Raising a lower bound a few operators at a time: 3 electrons in 6 orbitals of TiHF⁺

TiHF⁺, linear at the metal. It lies along z. Bond lengths in Å: Ti–H 1.73. We keep 3 electrons in 6 atom-centred combinations of ROHF/def2-SVP orbitals of the doublet, and freeze the other 28. They are 1 = sd(Ti→H), 2 = s(H), 3 = dδ(Ti), 4 = sd(Ti), 5 = dyz(Ti), 6 = dxz(Ti).

Let a_p and b_p remove an up and a down electron from orbital p, and E_pq = a_p†a_q + b_p†b_q. Then H = Σ h_pq E_pq + ½ Σ (pq|rs) (E_pq E_rs − δ_qr E_ps) is defined by these rounded integrals, with h_pq = h_qp and (pq|rs) = (qp|rs) = (rs|pq). Any others are set to zero. That can drop small repulsion integrals. With that and the rounding, this H is only a model of the active space. Energies are in millihartree.
h11 = −1231, h22 = −1412, h33 = −1533, h44 = −1198, h55 = −1474, h66 = −1474, h12 = −233, h14 = 239, h24 = −59
(11|11) = 472, (11|22) = 315, (11|33) = 523, (11|44) = 363, (11|55) = 512, (11|66) = 512, (22|22) = 632, (22|33) = 291, (22|44) = 249, (22|55) = 305, (22|66) = 305, (33|33) = 728, (33|44) = 420, (33|55) = 618, (33|66) = 618, (44|44) = 326, (44|55) = 401, (44|66) = 401, (55|55) = 622, (55|66) = 576, (66|66) = 622
(12|12) = 19, (13|13) = 19, (14|14) = 65, (15|15) = 17, (16|16) = 17, (24|24) = 4, (25|25) = 5, (26|26) = 5, (34|34) = 17, (35|35) = 26, (36|36) = 26, (45|45) = 9, (46|46) = 9, (56|56) = 23
(11|12) = −7, (11|14) = −123, (11|24) = 18, (22|12) = 33, (22|14) = −32, (22|24) = −5, (33|12) = −18, (33|14) = −148, (33|24) = 25, (44|12) = −7, (44|14) = −72, (44|24) = 12, (55|12) = −14, (55|13) = 6, (55|14) = −141, (55|23) = −2, (55|24) = 23, (55|34) = −7, (66|12) = −14, (66|13) = −6, (66|14) = −141, (66|23) = 2, (66|24) = 23, (66|34) = 7
(12|14) = 8, (13|23) = −3, (13|34) = −11, (13|56) = −6, (14|24) = −9, (15|25) = 2, (15|35) = −6, (15|36) = 6, (15|45) = −4, (16|26) = 2, (16|35) = 6, (16|36) = 6, (16|46) = −4, (23|34) = 2, (23|56) = 2, (25|45) = 2, (26|46) = 2, (34|56) = 7

E₀ is the lowest energy of this finite-basis H for 3 electrons with total spin 1/2. ⟨H⟩ is linear in the moments γ_pq = ⟨E_pq⟩ and Γ(pq|rs) = ⟨E_pq E_rs⟩ − δ_qr γ_ps, the spin-free one- and two-electron reduced density matrices (RDMs). As H is real, we can take the state to be real, with γ_pq = γ_qp and Γ(pq|rs) = Γ(rs|pq) = Γ(qp|sr). Minimizing ⟨H⟩ over all values of the moments that meet a chosen set of necessary conditions is a semidefinite program, and gives a lower bound (the variational 2-RDM method, or bootstrap).

Our operators are the excitations E_pq, the triplet excitations M_pq = √6 b_p†a_q, the singlet pairs S_pq = b_q a_p + b_p a_q, the triplet pairs T_pq = √6 a_q a_p, the hole pairs S† and T†, and c_p = √2 a_p and c†. The square roots only clear fractions. Averaging a state over all directions of its spin leaves γ and Γ unchanged, so we always do so, for trial states too. Then γ and Γ determine the averages of our operators' products. Normal ordering gives
⟨S_pq†S_rs⟩ = Γ(pr|qs) + Γ(ps|qr)
⟨T_pq†T_rs⟩ = Γ(pr|qs) − Γ(ps|qr)

The N-representability conditions that we impose are:
- Sum rules, two for the number of electrons and one for the total spin: Σ γ_pp = 3, Σ_r Γ(pq|rr) = 2γ_pq and Σ Γ(pq|qp) = 0.
- Box bounds: 0 ≤ γ_pp ≤ 2, 0 ≤ Γ(pp|qq) ≤ 4, and any other γ is within ±1 and Γ within ±2.
- ⟨A†A⟩ ≥ 0 for each single operator A above.
- The square O†O has ⟨O†O⟩ ≥ 0 for every real combination O of the operators in a chosen basis, so that their moment matrix ⟨A†B⟩ is positive semidefinite. It has a block for each type of operator, and the constant 1 counts as type E. Complete blocks give the P (S, T), Q (S†, T†) and G (E, M) conditions.

This H is small enough to diagonalize, so we do that first. To make a trial state, we take the main kets of the exact lowest state, and optimize and round their amplitudes. This trial state, which we don't normalize, gives an upper bound. In its kets, pq creates the singlet pair a_p†b_q† + a_q†b_p†, pp creates a_p†b_p†, and a lone p creates a_p†.
ψ = 200|22 3⟩ + 155|12 3⟩ + 77|11 3⟩ + 13|23 4⟩ + 8|13 2⟩ − 5|44 3⟩ − 4|34 1⟩ + 4|56 2⟩ + 3|34 2⟩ − 3|55 2⟩ − 3|55 3⟩ + 3|66 2⟩ − 3|66 3⟩ + 2|56 1⟩
Its energy is U ≈ −3459.850, and its correlation energy, counted from the determinant of its most occupied natural orbitals, is 9.2. The orbitals hold 0.63, 1.37, 1.00, 0.00, 0.00 and 0.00 electrons. By the gap we mean U minus the lower bound, and by a gain or loss a rise or fall of the lower bound. We also solve with complete blocks beforehand, and use that bound and E₀ to judge our progress and decide when to stop.

We start from 109 operators, and add 4 by a quick search that, after each solve, takes the candidate with the highest estimated gain per operator. That gives this basis:
Complete blocks: E, M, S†, T†
Block S: S33, S44, S55, S66
The bound is then −3465.25.

At each step we look for single operators or small groups that would rule out the current minimizer, and shortlist them, mainly by cheap estimates that use ψ. We try each candidate by solving again, and keep the one that raises the bound most per operator. Those that we show or work through are picked afterwards: the winner, and a sample that favours large gains and violations. Choices are made before rounding, and ties or very near ties are broken arbitrarily. Gains, losses and computed bounds follow from the rounded gaps, so a very small gain or loss shows as zero. Moments, matrix entries, weights and other diagnostics are each rounded from unrounded values, so they can disagree in the last digits, or show as zero when small. Numbers are computed in floating point unless they are called proved. Proved bounds are rounded outwards, and the windows between them come from the printed numbers, as do percentages. By the minimizer we mean the optimal moments, taken near their analytic centre if they aren't unique.

The dual solution is a certificate: it writes ⟨H⟩ as the bound plus nonnegative terms, such as weighted squares. A term's slack is its value in ψ, so the slacks add up to the gap and show where the bound, or ψ, falls short. In a tight certificate, an operator's square can therefore have a large weight only if the operator nearly annihilates ψ. A certificate's split into squares isn't unique, so squares that we quote in different places can come from different splits. If a square averages to −v at the minimizer, forcing it up to zero should raise the bound by about kv²/2, where k is its stiffness. A new operator often gains more than that, since it allows other squares too. One extra solve gives the stiffness of every square: 1/k = gᵀ(∇²Φ)⁻¹g, where g is the gradient of that average with respect to the independent moments, and Φ = −μ Σ log det is the interior-point solver's barrier, summed over the blocks and scalar inequalities, at the central path's point with μ = gap/200.

Step 1. The gap is 5.40. We try 14 candidates, and show 8.
Slack in each block or other part of the certificate, leaving out any that rounds to zero: single operators 0.1, E 2.6, M 2.1, S† 0.6.
(a) The minimizer has Γ(13|43) = 0.08 (0.00 in ψ; coefficient −22 in ⟨H⟩, counting every term with this moment), Γ(11|44) = 0.01, Γ(14|41) = −0.01 and Γ(33|33) = 0.00. For O = S14 − S33,
⟨O†O⟩ = [Γ(11|44) + Γ(14|41)] + 2Γ(33|33) − 4Γ(13|43) = 0.00 + 0.00 − 0.32 = −0.32, against less than 0.001 in ψ.
Adding S14 would give the enlarged matrix the lowest eigenvalue −0.17, whose eigenvector's square has stiffness 54, which suggests a gain of 0.78. It gains 0.87.
(b) The minimizer has Γ(13|13) = −0.061 (0.00 in ψ; coefficient 19 in ⟨H⟩), Γ(11|11) = 0.11 and Γ(33|33) = 0.000. For O = S33 + 0.4 S11,
⟨O†O⟩ = 2Γ(33|33) + 0.32Γ(11|11) + 1.6Γ(13|13) = 0.000 + 0.035 − 0.098 = −0.063, against 0.041 in ψ.
Adding S11 would give eigenvalue −0.079 and stiffness 150, so we expect 0.47. It gains 0.95.
(c) The minimizer has Γ(12|21) = 0.513 (0.494 in ψ; coefficient 19 in ⟨H⟩), Γ(14|22) = −0.040 (−0.028 in ψ; coefficient −64 in ⟨H⟩), Γ(12|24) = −0.020 (−0.025 in ψ; coefficient 0 in ⟨H⟩), Γ(11|22) = 0.513, Γ(22|44) = 0.019 and Γ(24|42) = 0.007. For O = T12 − 0.7 T24,
⟨O†O⟩ = [Γ(11|22) − Γ(12|21)] + 0.49[Γ(22|44) − Γ(24|42)] − 1.4[Γ(12|24) − Γ(14|22)] = 0.000 + 0.006 − 0.028 = −0.022, against less than 0.0001 in ψ.
Adding T12 and T24 would give eigenvalue −0.015 and stiffness 3800, so we expect 0.43. They gain 0.68.
Gains from other candidates: S12 → 0.07; S13 → 0.17; S23 → 0.13; S24 → 0.68; T12, T14 and T24 → 0.73.
We keep S11, which takes a singlet pair from sd(Ti→H). The new certificate has S11 in the square of S33 + 0.8 S55 + 0.8 S66 + 0.45 S11 + …, with weight 10, and its cross terms with S11 supply 18 of the coefficient 19 of Γ(13|13) in ⟨H⟩.

Step 2. The gap is 4.45. We try 13 candidates, and show 7.
Terms with most slack, taking at most one from each block: the square of E31 − 0.74 E34 + 0.67 E13 + 0.66 E23 + … with weight 13 has 0.8; the square of M23 + 0.72 M31 + 0.65 M13 − 0.48 M32 + … with weight 7.2 has 0.6.
(a) The minimizer has Γ(13|13) = −0.022 (0.000 in ψ; coefficient 19 in ⟨H⟩), Γ(11|11) = 0.115 (0.129 in ψ), Γ(12|12) = 0.313, Γ(22|22) = 0.82, Γ(23|23) = −0.007 and Γ(33|33) = 0.004. For O = S11 + 0.9 S33 − 0.4 S22,
⟨O†O⟩ = 2Γ(11|11) + 1.62Γ(33|33) + 0.32Γ(22|22) + 3.6Γ(13|13) − 1.6Γ(12|12) − 1.44Γ(23|23) = 0.230 + 0.006 + 0.262 − 0.079 − 0.501 + 0.010 = −0.072, against 0.0004 in ψ.
Adding S22 would give eigenvalue −0.036 and stiffness 340, so we expect 0.22. It gains 0.28.
(b) The minimizer has Γ(13|43) = 0.10 (0.00 in ψ; coefficient −22 in ⟨H⟩), Γ(11|44) = 0.01 and Γ(14|41) = −0.01. For O = S14 − S33,
⟨O†O⟩ = [Γ(11|44) + Γ(14|41)] + 2Γ(33|33) − 4Γ(13|43) = 0.00 + 0.01 − 0.40 = −0.39, against less than 0.001 in ψ.
Adding S14 would give eigenvalue −0.20 and stiffness 160, so we expect 3.2. It gains 1.53.
(c) The minimizer has Γ(23|43) = −0.067 (0.00 in ψ; coefficient 4 in ⟨H⟩), Γ(22|44) = 0.02 and Γ(24|42) = 0.01. For O = S33 + 0.9 S24,
⟨O†O⟩ = 2Γ(33|33) + 0.81[Γ(22|44) + Γ(24|42)] + 3.6Γ(23|43) = 0.01 + 0.02 − 0.24 = −0.21, against 0.002 in ψ.
Adding S24 would give eigenvalue −0.13 and stiffness 400, so we expect 3.4. It gains 1.49.
Gains from other candidates: S13 → 0.21; T12, T14 and T24 → 0.58; T12 and T24 → 0.52; T13, T23 and T34 → 0.10.
We keep S14, which takes a singlet pair from sd(Ti→H) and sd(Ti). Since S14 takes an electron from the nearly empty sd(Ti), it nearly annihilates ψ, and its square averages to only 0.0002 there. The new certificate has S14 in the square of S14 + 0.74 S44 − 0.37 S33 − 0.09 S66 + …, with weight 16, and its cross terms with S14 supply −5.4 of the coefficient −8 of Γ(16|46) in ⟨H⟩.

Step 3. The gap is 2.918. We try 12 candidates, and show 8.
Slack by part: single operators 0.15, E 1.21, M 0.98, S 0.44, S† 0.14.
(a) The minimizer has Γ(13|13) = −0.030 (0.000 in ψ; coefficient 19 in ⟨H⟩), Γ(11|11) = 0.119, Γ(12|12) = 0.319, Γ(22|22) = 0.83, Γ(23|23) = −0.012 and Γ(33|33) = 0.010. For O = S11 + 0.8 S33 − 0.4 S22,
⟨O†O⟩ = 2Γ(11|11) + 1.28Γ(33|33) + 0.32Γ(22|22) + 3.2Γ(13|13) − 1.6Γ(12|12) − 1.28Γ(23|23) = 0.238 + 0.013 + 0.266 − 0.096 − 0.510 + 0.015 = −0.074, against 0.0004 in ψ.
Adding S22 would give eigenvalue −0.043 and stiffness 410, so we expect 0.38. It gains 0.380.
(b) The minimizer has Γ(14|22) = −0.041 (−0.028 in ψ; coefficient −64 in ⟨H⟩), Γ(12|21) = 0.502 (0.494 in ψ; coefficient 19 in ⟨H⟩), Γ(11|22) = 0.502, Γ(12|24) = −0.026, Γ(22|44) = 0.010 and Γ(24|42) = 0.002. For O = T12 − 0.8 T24,
⟨O†O⟩ = [Γ(11|22) − Γ(12|21)] + 0.64[Γ(22|44) − Γ(24|42)] − 1.6[Γ(12|24) − Γ(14|22)] = 0.0000 + 0.0051 − 0.0240 = −0.0189, against 0 in ψ.
Adding T12 and T24 would give eigenvalue −0.012 and stiffness 3800, so we expect 0.27. They gain 0.464.
(c) The minimizer has Γ(13|23) = 0.024 (0.000 in ψ; coefficient −6 in ⟨H⟩) and Γ(11|12) = 0.250. For O = S11 + 0.9 S33 − 0.5 S12,
⟨O†O⟩ = 2Γ(11|11) + 1.62Γ(33|33) + 0.25[Γ(11|22) + Γ(12|21)] + 3.6Γ(13|13) − 2Γ(11|12) − 1.8Γ(13|23) = 0.238 + 0.016 + 0.251 − 0.108 − 0.500 − 0.043 = −0.146, against less than 0.001 in ψ.
Adding S12 would give eigenvalue −0.070 and stiffness 150, so we expect 0.37. It gains 0.547.
Gains from other candidates: S34 → 0.039; T12, T14 and T24 → 0.506; T13, T23 and T34 → 0.114; T13 and T34 → 0.095; T23 and T34 → 0.058.
We keep S12, which takes a singlet pair from sd(Ti→H) and s(H). The operator S12 − 1.5 S11 takes an electron from the antibonding combination of s(H) and sd(Ti→H), φ2 − 1.5φ1 (where φ_p is orbital p), which holds only 0.015 electrons. So its square averages to only 0.055 in ψ, against 1.0 for S12 alone. The new certificate has S12 in the square of S11 + 0.6 S14 − 0.49 S12 + 0.21 S44 + …, with weight 32, and its cross terms with S12 supply −13 of the coefficient −18 of Γ(14|24) in ⟨H⟩.

Step 4. The gap is 2.371. We try 12 candidates, and show 7.
Terms with most slack: the square of E22 − 0.52 E21 + 0.4 E44 − 1.19 + … with weight 263 has 0.5; the square of M23 + 0.65 M13 − 0.11 M55 + 0.11 M56 + … with weight 11 has 0.36; the square of S22† + 0.76 S12† + 0.21 S11† + 0.09 S24† + … with weight 46 has 0.16.
(a) The minimizer has Γ(15|35) = 0.028 (0.005 in ψ; coefficient −12 in ⟨H⟩), Γ(16|36) = −0.028 (−0.005 in ψ; coefficient 12 in ⟨H⟩), Γ(11|33) = 0.63, Γ(13|31) = −0.37, Γ(55|55) = 0.001, Γ(56|56) = 0.001 and Γ(66|66) = 0.001. For O = S55 − S66 − 0.4 S13,
⟨O†O⟩ = 2Γ(55|55) + 2Γ(66|66) + 0.16[Γ(11|33) + Γ(13|31)] − 4Γ(56|56) − 1.6Γ(15|35) + 1.6Γ(16|36) = 0.002 + 0.002 + 0.042 − 0.004 − 0.045 − 0.045 = −0.048, against 0.031 in ψ.
Adding S13 would give eigenvalue −0.023 and stiffness 310, so we expect 0.082. It gains 0.157.
(b) The minimizer has Γ(14|22) = −0.043 (−0.028 in ψ; coefficient −64 in ⟨H⟩), Γ(11|22) = 0.503, Γ(12|21) = 0.503, Γ(12|24) = −0.029, Γ(22|44) = 0.009 and Γ(24|42) = 0.008. For O = T12 − T24,
⟨O†O⟩ = [Γ(11|22) − Γ(12|21)] + [Γ(22|44) − Γ(24|42)] − 2[Γ(12|24) − Γ(14|22)] = 0.000 + 0.001 − 0.028 = −0.027, against 0.0001 in ψ.
Adding T12 and T24 would give eigenvalue −0.013 and stiffness 2400, so we expect 0.20. They gain 0.494.
Gains from other candidates: S13 and S34 → 0.310; S13, S34 and S56 → 0.605; S24 → 0.033; S56 → 0.041; T12, T14 and T24 → 0.547.
We keep T12 and T24. Since T24 takes an electron from the nearly empty sd(Ti), it nearly annihilates ψ, and its square averages to only 0.0033 there. The new certificate has T24 in the square of T12 − 0.38 T24, with weight 105.

Step 5. The gap is 1.877. We try 14 candidates, and show 9.
add | lowest eigenvector of the enlarged matrix | eigenvalue −v | eigenvector's square in ψ | k | kv²/2 | gain
S13 | 0.7 S55 − 0.7 S66 − 0.2 S13 | −0.017 | 0.011 | 430 | 0.062 | 0.111
S13, S23 | 0.6 S13 − 0.5 S55 + 0.5 S66 − 0.3 S23 | −0.028 | 0.0066 | 350 | 0.14 | 0.237
S13, S23, S34 | 0.6 S13 − 0.5 S55 + 0.5 S66 − 0.4 S34 + … | −0.035 | 0.0066 | 280 | 0.17 | 0.362
S13, S23, S56 | 0.6 S13 − 0.4 S55 + 0.4 S66 + 0.4 S56 + … | −0.034 | 0.0075 | 510 | 0.29 | 0.473
S22 | 0.5 S44 + 0.5 S22 − 0.5 S12 + 0.3 S14 + … | −0.012 | 0.0014 | 770 | 0.055 | 0.187
S23 | 0.7 S55 − 0.7 S66 − 0.1 S23 | −0.0081 | 0.0047 | 770 | 0.025 | 0.046
S24 | 0.7 S24 + 0.6 S14 + 0.4 S44 + 0.1 S11 + … | −0.0058 | 0.0010 | 2300 | 0.039 | 0.061
S34 | 0.7 S34 + 0.5 S55 − 0.5 S66 | −0.0071 | 0.0018 | 470 | 0.012 | 0.037
T14 | 0.6 T24 − 0.6 T12 + 0.4 T14 | −0.0025 | 0.00032 | 4700 | 0.015 | 0.053
We keep S22, which takes a singlet pair from s(H). The operator S22 − 1.5 S12 takes an electron from the antibonding combination of s(H) and sd(Ti→H), φ2 − 1.5φ1, which holds only 0.015 electrons. So its square averages to only 0.031 in ψ, against 1.7 for S22 alone. The new certificate has S22 in the square of S22 − 0.98 S12 − 0.61 S11 + 0.34 S14 + …, with weight 24.

Step 6. The gap is 1.690. We try 13 candidates, and show 8.
Terms with most slack: the square of M23 + 0.65 M13 + 0.17 M34 + 0.06 M31 + … with weight 15 has 0.49; the square of E34 + 0.97 E23 − 0.91 E31 + 0.73 E13 + … with weight 10 has 0.26.
(a) The minimizer has Γ(13|34) = 0.075 (0.042 in ψ; coefficient −22 in ⟨H⟩) and Γ(15|36) = −0.023 (−0.008 in ψ; coefficient 12 in ⟨H⟩). For A = S56, B = S13, C = S34 and D = S23,
⟨A†A⟩ = Γ(55|66) + Γ(56|65) = 0
⟨A†B⟩ = Γ(15|36) + Γ(16|35) = −0.046, ⟨B†B⟩ = Γ(11|33) + Γ(13|31) = 0.265
⟨A†C⟩ = Γ(35|46) + Γ(36|45) = 0.005, ⟨B†C⟩ = Γ(13|34) + Γ(14|33) = 0.041, ⟨C†C⟩ = Γ(33|44) + Γ(34|43) = 0
⟨A†D⟩ = Γ(25|36) + Γ(26|35) = −0.054, ⟨B†D⟩ = Γ(12|33) + Γ(13|32) = 0.448, ⟨C†D⟩ = Γ(23|34) + Γ(24|33) = 0.049, ⟨D†D⟩ = Γ(22|33) + Γ(23|32) = 0.73
So O = A + 0.9B − 0.9C − 0.4D has ⟨O†O⟩ = −0.071, against 0.012 in ψ.
Adding S13, S23, S34 and S56 would give eigenvalue −0.039 and stiffness 390, so we expect 0.30. They gain 0.591.
(b) The minimizer has Γ(15|35) = 0.023 (0.005 in ψ; coefficient −12 in ⟨H⟩) and Γ(13|34) = 0.075 (0.042 in ψ; coefficient −22 in ⟨H⟩). For A = S34, B = S55 and C = S13,
⟨A†A⟩ = Γ(33|44) + Γ(34|43) = 0
⟨A†B⟩ = 2Γ(35|45) = −0.005, ⟨B†B⟩ = 2Γ(55|55) = 0.001
⟨A†C⟩ = Γ(13|34) + Γ(14|33) = 0.041, ⟨B†C⟩ = 2Γ(15|35) = 0.046, ⟨C†C⟩ = Γ(11|33) + Γ(13|31) = 0.27
So O = A + B − 0.3C has ⟨O†O⟩ = −0.037, against 0.012 in ψ.
Adding S13 and S34 would give eigenvalue −0.028 and stiffness 270, so we expect 0.11. They gain 0.181, and separately they gain 0.099 and 0.032.
Gains from other candidates: S13 → 0.099; S13, S23 and S34 → 0.334; S24 → 0.106; S34 → 0.032; S56 → 0.035; T13 and T34 → 0.089.
We keep S13, S23, S34 and S56. The operator S23 − 1.5 S13 takes an electron from the antibonding combination of s(H) and sd(Ti→H), φ2 − 1.5φ1, which holds only 0.015 electrons. So its square averages to only 0.028 in ψ, against 0.73 for S23 alone. The new certificate has S23 in the square of S13 − 0.56 S23 − 0.29 S34 + 0.23 S56 + …, with weight 16, and its cross terms with S23 supply −18 of the coefficient −36 of Γ(12|33) in ⟨H⟩.

Step 7. The gap is 1.099. We try 8 candidates, and show 6.
Slack by part: box bounds 0.01, single operators 0.02, E 0.54, M 0.16, S 0.26, S† 0.08, T 0.03.
Terms with most slack: the square of E22 + 0.63 E44 − 0.41 E21 − 1.34 + … with weight 131 has 0.31; the square of S13 − 0.6 S34 − 0.51 S23 + 0.44 S56 + … with weight 16 has 0.17.
(a) The minimizer has Γ(14|22) = −0.035 (−0.028 in ψ; coefficient −64 in ⟨H⟩) and Γ(12|21) = 0.499 (0.494 in ψ; coefficient 19 in ⟨H⟩). For A = T12, B = T24 and C = T14,
⟨A†A⟩ = Γ(11|22) − Γ(12|21) = 0.0022
⟨A†B⟩ = Γ(12|24) − Γ(14|22) = 0.0046, ⟨B†B⟩ = Γ(22|44) − Γ(24|42) = 0.0099
⟨A†C⟩ = Γ(11|24) − Γ(12|41) = 0.0020, ⟨B†C⟩ = Γ(12|44) − Γ(14|42) = −0.0066, ⟨C†C⟩ = Γ(11|44) − Γ(14|41) = 0.013
So O = A − 0.6B − 0.4C has ⟨O†O⟩ = −0.0024, against 0.00001 in ψ.
Adding T14 would give eigenvalue −0.0017 and stiffness 11000, so we expect 0.016. It gains 0.050.
(b) The minimizer has Γ(12|44) = −0.007 (0.000 in ψ; coefficient −14 in ⟨H⟩) and Γ(24|42) = −0.004 (0.000 in ψ; coefficient 4 in ⟨H⟩). For A = S24, B = S14 and C = S11,
⟨A†A⟩ = Γ(22|44) + Γ(24|42) = 0.001
⟨A†B⟩ = Γ(12|44) + Γ(14|42) = −0.007, ⟨B†B⟩ = Γ(11|44) + Γ(14|41) = 0.003
⟨A†C⟩ = 2Γ(12|14) = −0.034, ⟨B†C⟩ = 2Γ(11|14) = 0.00, ⟨C†C⟩ = 2Γ(11|11) = 0.25
So O = A + 0.6B + 0.1C has ⟨O†O⟩ = −0.011, against less than 0.0001 in ψ.
Adding S24 would give eigenvalue −0.0094 and stiffness 3800, so we expect 0.17. It gains 0.221.
(c) The minimizer has Γ(34|56) = −0.0031 (0.0000 in ψ; coefficient 14 in ⟨H⟩) and Γ(36|54) = 0.0010 (0.0000 in ψ; coefficient 0 in ⟨H⟩). For A = T35 and B = T46,
⟨A†A⟩ = Γ(33|55) − Γ(35|53) = 0
⟨A†B⟩ = Γ(34|56) − Γ(36|54) = −0.0041, ⟨B†B⟩ = Γ(44|66) − Γ(46|64) = 0.002
So O = A + 0.8B has ⟨O†O⟩ = −0.0053, against 0.00029 in ψ.
Adding T35 and T46 would give eigenvalue −0.0032 and stiffness 630, so we expect 0.003. They gain 0.012, though neither helps alone.
Gains from other candidates: T15, T35 and T45 → 0.055; T16 and T35 → 0.022; T16, T35 and T46 → 0.051.
We keep S24, which takes a singlet pair from s(H) and sd(Ti).

With 11 operators added, the bound is −3460.728 and the gap is 0.878. We stop here, because little is left to gain in this way.

Gains from completing one block: S → 0.133; T → 0.298.
Completing every block, which gives all of P, Q and G, would leave a gap of 0.563. Adding the T1 and T2 conditions as well, ⟨O†O + OO†⟩ ≥ 0 for every cubic O, would leave 0.074.

Call an orbital full if it holds over 1.5 electrons in ψ, empty if under 0.5, and otherwise half-full. This is what the bound loses when a whole class of operators is taken out of the basis, leaving aside the constant and any linear operators:
block | takes electrons from | puts them into | operators | loss
E | half-full | half-full | 9 | 1.499
E | empty | half-full | 9 | 0.624
E | half-full | empty | 9 | 0.343
E | empty | empty | 9 | 3.57
M | half-full | half-full | 9 | 1.315
M | empty | half-full | 9 | 0.218
M | half-full | empty | 9 | 0.220
M | empty | empty | 9 | 0.139
S | half-full, half-full | – | 6 | 10.45
S | empty, half-full | – | 3 | 1.909
S | empty, empty | – | 4 | 8.79
S† | – | half-full, half-full | 6 | 4.89
S† | – | empty, half-full | 9 | 0.315
S† | – | empty, empty | 6 | 0.559
T | half-full, half-full | – | 1 | 0.485
T | empty, half-full | – | 1 | 0.485
T† | – | half-full, half-full | 3 | 0.000
T† | – | empty, half-full | 9 | 0.000
T† | – | empty, empty | 3 | 0.000

A cheaper search takes the candidate with the highest score per operator at each step, without trying the others. Let −v be the lowest eigenvalue that the candidate's block would have at the minimizer, and s the average in ψ of that eigenvector's square. To offset the factors √6, we divide the violations in blocks M, T and T† by 3 before comparing them. From the same start, each score picks up to 11 operators, and stops sooner if it finds no candidate that fits. These are its picks, and the gap after each:
By the violation v: S14 → 4.53; S11 → 2.918; S12 → 2.371; S13 → 2.214; S23 → 2.057; S56 → 1.755; S34 → 1.636; S22 → 1.438; S24 → 1.363; T12 and T24 → 0.878.
By the relative violation v/(v + s): S14 → 4.53; S56 → 4.49; S34 → 4.44; S24 → 4.44; S13 → 3.98; S22 → 3.59; S12 → 2.117; S11 → 1.519; S23 → 1.363; T12 and T24 → 0.878.
By their product v²/(v + s): S14 → 4.53; S11 and S12 → 2.371; S13 and S34 → 2.061; S56 → 1.766; S22 → 1.594; S23 → 1.438; S24 → 1.363; T12 and T24 → 0.878.
By the estimate kv²/2, capped at gap × v/(v + s): S11, S12, S14 and S24 → 2.338; T12 and T24 → 1.816; S13, S23 and S56 → 1.238; S22 → 1.038; S34 → 0.878.
The search above left 0.878 after 11 operators.

The sum-of-squares certificate for the conditions that we chose, rounded to rational numbers and verified in exact arithmetic, proves E₀ ≥ −3460.729. These are some of its main squares:
weight | operator | slack
136 | E22 + 0.45 E44 − 0.41 E21 − 1.36 + … | 0.11
68 | S22† + 0.79 S12† + 0.22 S11† + 0.11 S24† + … | 0.07
61 | S12 − 0.84 S22 + 0.43 S24 + 0.23 S11 + … | 0.01
61 | M21 − 0.4 M22 + 0.35 M11 − 0.22 M24 + … | 0.05
7.7 | E23 + 0.75 E13 − 0.7 E34 + 0.51 E55 + … | 0.14
4.1 | M14 + 0.92 M11 − 0.85 M44 − 0.8 M24 + … | 0.03
The operator E22 − 1.5 E21 takes an electron from the antibonding combination of s(H) and sd(Ti→H), φ2 − 1.5φ1, which holds only 0.015 electrons. So its square averages to only 0.062 in ψ, against 2.2 for E22 alone.

With the trial state, we have proved −3460.729 ≤ E₀ ≤ −3459.849, a window of 0.880, or 10% of ψ's correlation energy. Our earlier diagonalization gave E₀ ≈ −3459.908, so the lower bound is off by 0.821 and the upper by 0.059.